Two-electron density-matrix bounds for nitrobenzene (C₆H₅NO₂), (12e, 12o)

The model geometry is planar C2v, with these bond lengths in Å: each N–O 1.21; C1–N 1.44; C1–C2, C1–C6 1.39; C2–C3, C5–C6 1.38; C3–C4, C4–C5 1.39; C2–H1, C6–H5 1.08; C3–H2, C5–H4 1.08; C4–H3 1.08. Angles: C2–C1–N 119°, O1–N–C1 118°, C3–C2–C1 119°, H1–C2–C1 119°, H2–C3–C2 120°. H is the Coulomb Hamiltonian of 12 electrons in the 12 natural orbitals of a ¹A₁ CASSCF/6-31G solution, with 26 inner orbitals (13 a₁, 2 a₂, 2 b₁, 9 b₂) kept full. This finite model is defined by its integrals in double precision, and its lower bounds say nothing about the continuum.

Orbitals (C2v labels; main atomic weights):
1 (a₁): σ(C1–C2, C1–C6); C1 2s 30%, C2/C6 2p 29%, C2/C6 2s 22%
2 (b₂): σ(C–C, C–H); C2/C6 2p 28%, C1 2p 25%, C2/C6 2s 23%
3 (a₁): σ(C–N, C–C, C–H); C2/C6 2p 36%, H1/H5 1s 23%, C1 2s 16%
4 (a₁): σ(C1–N); C1 2p 36%, N 2p 27%, C2/C6 2p 18%
5 (b₂): σ(C–C, C–H); C2/C6 2p 52%, C1 2p 26%
6 (b₁): π(C1–C2, C1–C6); C1 2p 56%, C2/C6 2p 35%
7 (b₁): π*(C1–C2, C1–C6); C2/C6 2p 43%, C1 2p 40%
8 (a₁): σ*(C1–N); C1 2s 33%, C1 2p 22%, N 2p 19%
9 (a₁): σ*(C–C, C–H); H1/H5 1s 39%, C2/C6 2s 29%
10 (b₂): σ*(C–C, C–H); H1/H5 1s 35%, C2/C6 2s 31%, C2/C6 2p 17%
11 (b₂): σ*(C–C, C–H); C2/C6 2p 44%, C1 2p 28%
12 (a₁): σ*(C–N, C–C, C–H); C2/C6 2p 39%, C1 2p 26%, H1/H5 1s 17%

The determinant Φ with occupations |222222000000⟩ lies at −433.9750 hartree. E is H's lowest singlet eigenvalue, in millihartree (mEh) from there, and −E will be called the correlation energy. How closely does each positivity condition bound E, and what does it forbid?

Energy bounds are rounded outwards (lower ones down, upper ones up). The gaps and percentages that follow come from the printed numbers, and are rounded down where marked ≥.

⟨H⟩ is linear in the one- and two-electron density matrices (the moments), so its minimum under conditions that every state obeys is a lower bound, here certified in interval arithmetic. The minimizing moments are called the optimum. With annihilators a, occupations n = a†a and their total N, ⟨B†B⟩ ≥ 0 for any linear combination B of monomials aa (D), a†a† (Q) or a†a (G). For aaa (T1) or a†aa (T2), the three-electron terms cancel in ⟨B†B + BB†⟩ ≥ 0. The moments are spin-invariant, and obey the sum rules ⟨X(N − 12)⟩ = ⟨XS_z⟩ = 0 for X = 1 or a†a. So the 12 electrons form 21 singlet and 45 triplet pairs, as do the 12 holes. The 1,710 distinct moments fill blocks of these sizes.
operators | A₁ | A₂ | B₁ | B₂
D, Q, spin 0 | 34 | 8 | 12 | 24
D, Q, spin 1 | 22 | 8 | 12 | 24
G, spin 0 | 56 | 16 | 24 | 48
G, spin 1 | 56 | 16 | 24 | 48
T1, spin 1/2 | 190 | 96 | 106 | 180
T1, spin 3/2 | 62 | 48 | 42 | 68
T2, spin 1/2 | 576 | 288 | 320 | 544
T2, spin 3/2 | 252 | 144 | 148 | 248

H couples Φ by V = 111 mEh to a function with occupations |222220200000⟩ that lies Δ = 952 above it, so those two alone reach about Δ/2 − √(V² + Δ²/4) = −13. Full CI (58,096 ¹A₁ functions) gives a state Ψ with the leading weights |222222000000⟩ 0.940, |222220200000⟩ 0.0086, |222022020000⟩ 0.0032, |222211100010⟩ 0.0025, |221122020000⟩ 0.0022, |112222001100⟩ 0.0018 and occupations 1.986, 1.985, 1.981, 1.979, 1.978, 1.967, 0.033, 0.022, 0.019, 0.018, 0.017, 0.015. Ψ proves E ≤ −123.474 and is numerically exact, so a lower bound's gap to that is its own slack. Among cheaper upper bounds, CISD (229 functions) gives −116.7, CISDT (1,659 functions) gives −117.3 and CISDTQ (7,454 functions) gives −123.26.

In the ladder, Pauli caps each spin orbital at one electron. An eigenvalue is the least value of a condition's mean square over B with coefficients of norm 1, and the last column has those below −10⁻⁵ of the next two conditions, at each optimum.
conditions | E ≥ | gap | gap over −E | seconds | eigenvalues
D | −10341 | 10217.526 | 8275% | 1.5 | Q −4.5, G −28
D+Pauli | −7023 | 6899.526 | 5588% | 1.8 | Q −1.0, G −8.8
DQ | −2413 | 2289.526 | 1854% | 1.6 | G −4.8, T1 −0.50
DG | −151.0 | 27.526 | 22% | 2.5 | Q −0.031, T1 −0.031
DQG | −145.1 | 21.626 | 18% | 2.6 | T1 −0.0082, T2 −0.014
DQG+T1 | −130.77 | 7.296 | 5.9% | 7.1 | T2 −0.0033
DQG+T2 | −123.911 | 0.437 | 0.35% | 71 | –
DQG+T1+T2 | −123.911 | 0.437 | 0.35% | 83 | –

D alone lets orbital 2 [σ(C–C, C–H)] hold 5.37 electrons, and Pauli closes 32% of the D gap.

The D+Pauli optimum violates Q, for example on orbitals 1 [σ(C1–C2, C1–C6)] and 5 [σ(C–C, C–H)]. For B = a†₁↑a†₅↑, B†B = (1−n₁↑)(1−n₅↑) = 1 − n₁↑ − n₅↑ + n₁↑n₅↑ has the rounded mean 0.000 in Ψ, but −0.966 in that optimum. In all, Q closes 67% of the D+Pauli gap. Imposing this inequality alone gives E ≥ −6924, or 2.1% of the gain from Q. All of Q on these 2 orbitals gives E ≥ −6916, or 2.3% of that gain.

The DQ optimum violates G, for example on orbitals 6 [π(C1–C2, C1–C6)] and 7 [π*(C1–C2, C1–C6)]. For B = a†₆↑a₇↑, B†B = (1−n₆↑)n₇↑ = n₇↑ − n₆↑n₇↑ has the mean 0.015 in Ψ, but −2.000 in that optimum. In all, G closes 99.1% of the DQ gap. Imposing this inequality alone gives E ≥ −2363, or 2.2% of the gain from G. All of G on these 2 orbitals gives E ≥ −2335, or 3.4% of that gain.

The DG optimum violates Q, for example on orbitals 3 [σ(C–N, C–C, C–H)], 6 [π(C1–C2, C1–C6)] and 7 [π*(C1–C2, C1–C6)]. Take B₁ = a†₇↑a†₇↓, B₂ = a†₆↑a†₆↓ and B₃ = a†₃↑a†₃↓.
rounded mean of | Ψ | DG
B₁†B₁ = (1−n₇↑)(1−n₇↓) = 1 − n₇↑ − n₇↓ + n₇↑n₇↓ | 0.977 | 0.976
B₂†B₂ = (1−n₆↑)(1−n₆↓) = 1 − n₆↑ − n₆↓ + n₆↑n₆↓ | 0.010 | 0.010
B₃†B₃ = (1−n₃↑)(1−n₃↓) = 1 − n₃↑ − n₃↓ + n₃↑n₃↓ | 0.002 | 0.004
B₁†B₂ = a₇↓a₇↑a†₆↑a†₆↓ = a†₆↑a†₆↓a₇↓a₇↑ | −0.094 | −0.104
B₁†B₃ = a₇↓a₇↑a†₃↑a†₃↓ = a†₃↑a†₃↓a₇↓a₇↑ | −0.011 | −0.047
B₂†B₃ = a₆↓a₆↑a†₃↑a†₃↓ = a†₃↑a†₃↓a₆↓a₆↑ | 0.002 | −0.003
For B = B₁ + 5B₂ + 4B₃, the last column gives ⟨B†B⟩ = 0.976 + 25×0.010 + 16×0.004 − 10×0.104 − 8×0.047 − 40×0.003 = −0.246, against 0.311 in Ψ. In all, Q closes 21% of the DG gap. Imposing this 3×3 block alone gains next to nothing. All of Q on these 3 orbitals gains next to nothing.

The DQG optimum violates T1, for example on orbitals 3 [σ(C–N, C–C, C–H)], 4 [σ(C1–N)], 6 [π(C1–C2, C1–C6)] and 8 [σ*(C1–N)]. Take B₁ = a₈↑a₆↓a₃↑ and B₂ = a₈↑a₆↓a₄↑ (braces are anticommutators).
rounded mean of | Ψ | DQG
{B₁†, B₁} = n₃↑n₆↓n₈↑ + (1−n₃↑)(1−n₆↓)(1−n₈↑) = 1 − n₃↑ − n₆↓ − n₈↑ + n₃↑n₆↓ + n₃↑n₈↑ + n₆↓n₈↑ | 0.0078 | 0.0057
{B₂†, B₂} = n₄↑n₆↓n₈↑ + (1−n₄↑)(1−n₆↓)(1−n₈↑) | 0.0052 | 0.0015
{B₁†, B₂} = [n₆↓n₈↑ − (1−n₆↓)(1−n₈↑)]a†₃↑a₄↑ = −(1 − n₆↓ − n₈↑)a†₃↑a₄↑ | −0.0035 | −0.0041
In the last column the cross term's size exceeds the Cauchy–Schwarz limit √(0.0057×0.0015) = 0.0029. For B = B₁ + 2B₂, ⟨B†B + BB†⟩ = 0.0057 + 4×0.0015 − 4×0.0041 = −0.0047, against 0.0146 in Ψ. In all, T1 closes 66% of the DQG gap. Imposing this 2×2 block alone gains next to nothing. All of T1 on these 4 orbitals gains next to nothing.

The DQG optimum violates T2, for example on orbitals 3 [σ(C–N, C–C, C–H)], 4 [σ(C1–N)], 7 [π*(C1–C2, C1–C6)] and 8 [σ*(C1–N)]. Take B₁ = a†₇↓a₈↑a₃↑ and B₂ = a†₇↓a₈↑a₄↑.
rounded mean of | Ψ | DQG
{B₁†, B₁} = n₃↑(1−n₇↓)n₈↑ + (1−n₃↑)n₇↓(1−n₈↑) = n₇↓ − n₃↑n₇↓ + n₃↑n₈↑ − n₇↓n₈↑ | 0.0075 | 0.0058
{B₂†, B₂} = n₄↑(1−n₇↓)n₈↑ + (1−n₄↑)n₇↓(1−n₈↑) | 0.0049 | 0.0013
{B₁†, B₂} = [(1−n₇↓)n₈↑ − n₇↓(1−n₈↑)]a†₃↑a₄↑ = −(n₇↓ − n₈↑)a†₃↑a₄↑ | −0.0036 | −0.0042
In the last column the cross term's size exceeds the Cauchy–Schwarz limit √(0.0058×0.0013) = 0.0027. For B = B₁ + 2B₂, ⟨B†B + BB†⟩ = 0.0058 + 4×0.0013 − 4×0.0042 = −0.0058, against 0.0127 in Ψ. In all, T2 closes 98% of the DQG gap. Imposing this 2×2 block alone gains next to nothing. All of T2 on these 4 orbitals gains next to nothing.

T2 closes 94% of the DQG+T1 gap. Its eigenvalue −0.0033 at that optimum belongs to B = 0.24 a†₇↑a₈↑a₆↑ − 0.22 n₈↑a₄↑ − 0.19 n₈↓a₄↑ − 0.18 n₈↓a₃↑ + 0.17 n₄↓a₄↑ + …

The optima's moments, here and above, are uncertified. In this selection, n with no arrow counts both spins, and S is an orbital's spin.
rounded mean of | Ψ | DQG+T1+T2 | DQG+T1 | DQG | DQ
n₁ | 1.986 | 1.986 | 1.985 | 1.980 | 1.000
n₂ | 1.985 | 1.985 | 1.984 | 1.981 | 1.000
n₃ | 1.981 | 1.981 | 1.980 | 1.978 | 1.000
n₄ | 1.979 | 1.979 | 1.977 | 1.976 | 1.000
n₅ | 1.978 | 1.978 | 1.974 | 1.976 | 1.000
n₆ | 1.967 | 1.967 | 1.964 | 1.960 | 1.000
n₇ | 0.033 | 0.033 | 0.036 | 0.041 | 1.000
n₈ | 0.022 | 0.023 | 0.026 | 0.025 | 1.000
n₉ | 0.019 | 0.019 | 0.021 | 0.022 | 1.000
n₁₀ | 0.018 | 0.018 | 0.019 | 0.019 | 1.000
n₁₁ | 0.017 | 0.017 | 0.018 | 0.022 | 1.000
n₁₂ | 0.015 | 0.015 | 0.016 | 0.020 | 1.000
a†₇↑a†₇↓a₆↓a₆↑ | −0.094 | −0.094 | −0.095 | −0.101 | −0.792
a†₈↑a†₈↓a₄↓a₄↑ | −0.057 | −0.057 | −0.060 | −0.068 | −0.083
a†₁₁↑a†₁₁↓a₅↓a₅↑ | −0.037 | −0.037 | −0.044 | −0.042 | −0.041
S₆·S₇ | −0.007 | −0.007 | −0.007 | −0.007 | 1.845

So −123.911 ≤ E ≤ −123.474. CISD provably holds at least 116.7/145.1 ≥ 80.4% of the correlation energy by DQG, and 116.7/123.911 ≥ 94.1% by DQG+T1+T2.